Particular solutions in a notched hexagon

The vertices are A(5, 0), B(6, 1), C(5, 6), D(3, 5), E(0, 4) and F(0, 1), anticlockwise. Enclose the lowest eigenvalues of the continuum −∇² with hard walls.

Bounds are rounded outwards (lower ones down, upper ones up), and the relative error ε is rounded up.

In polar coordinates about a corner, with θ = 0 on the next side and continuous across the polygon, write [ν] = J_ν(0.903r) sin νθ. If ν is a multiple of 180°/angle, this vanishes on both adjacent sides. The sum u of the terms below solves −∇²u = 0.903²u exactly, and is fitted to be small on the walls. Every fit starts from an accurate finite-element estimate of the level.

corner | angle | terms | r, θ at (3, 2.5) | value there
A | 123.69° | −0.07[1.455] − 0.46[2.911] | 3.202, 83.7° | 0.09785
B | 123.69° | 0.31[1.455] − 1.35[2.911] | 3.354, 52.1° | −0.07312
C | 74.74° | −1.27[2.408] | 4.031, 33.7° | −0.57801
D | 188.13° | −0.58[0.957] + 2.61[1.914] − 2.04[2.870] − 0.16[3.827] | 2.500, 71.6° | 0.65286
E | 108.43° | 2.28[1.660] − 5.83[3.320] | 3.354, 63.4° | 1.81497
F | 101.31° | −1.31[1.777] − 2.17[3.553] | 3.354, 37.9° | −0.91423

side | u at its midpoint, corner by corner | proved bound on its size along the side
AB | −0.069 + 0.835 − 0.414 − 0.319 = 0.033 | 0.035
BC | −0.182 − 1.537 + 2.163 − 0.426 = 0.018 | 0.030
CD | −0.037 − 0.344 − 0.312 + 0.666 = −0.027 | 0.029
DE | 0.142 − 0.436 + 0.083 + 0.209 = −0.002 | 0.024
EF | 0.1144 − 0.0552 − 0.0197 − 0.0338 = 0.0057 | 0.020
FA | 0.571 − 0.080 + 0.899 − 1.389 = 0.001 | 0.029

On the disc of radius 2.05 about (3, 2.5), the angular mean of u is 1.000 J₀(0.903r), whose square integrates to 1.000²π×2.05²(J₀² + J₁²), with J₀ = 0.310 and J₁ = 0.582 at the rim. So ‖u‖ ≥ 2.39. Then ε = (wall maximum)√area/‖u‖ ≤ 0.035√25/2.39 ≤ 0.074, and Moler–Payne puts a level between 0.903²/(1 ± ε), in [0.759, 0.881]. It is λ₁, since finite elements prove λ₂ ≥ 1.77. Longer sums, with the wavenumber refitted, give:

terms | relative error ε | lower | upper | time
16 | 0.074 | 0.760 | 0.883 | 0.2 s
24 | 0.011 | 0.809 | 0.828 | 0.3 s
32 | 0.00038 | 0.81842 | 0.81905 | 0.3 s
40 | 2.8×10⁻⁵ | 0.818716 | 0.818763 | 0.4 s
48 | 2.6×10⁻⁶ | 0.8187373 | 0.8187416 | 0.5 s

With one corner left out and all 32 terms placed at the others, ε is 0.016 without D (ν = 0.957), 0.0086 without A (ν = 1.455), 0.0086 without B (ν = 1.455), 0.0067 without E (ν = 1.660), 0.0032 without F (ν = 1.777) and 0.00072 without C (ν = 2.408).

Higher levels are enclosed in the same way, and numbered by finite-element bounds on their neighbours.

level | the one before ≤ | the next ≥ | ε, 48 terms | enclosure
2 | 0.819 | 2.16 | 3.7×10⁻⁶ | 1.793916 to 1.793930
3 | 1.80 | 3.26 | 1.3×10⁻⁵ | 2.184868 to 2.184925
4 | 2.19 | 3.42 | 2.6×10⁻⁵ | 3.32051 to 3.32069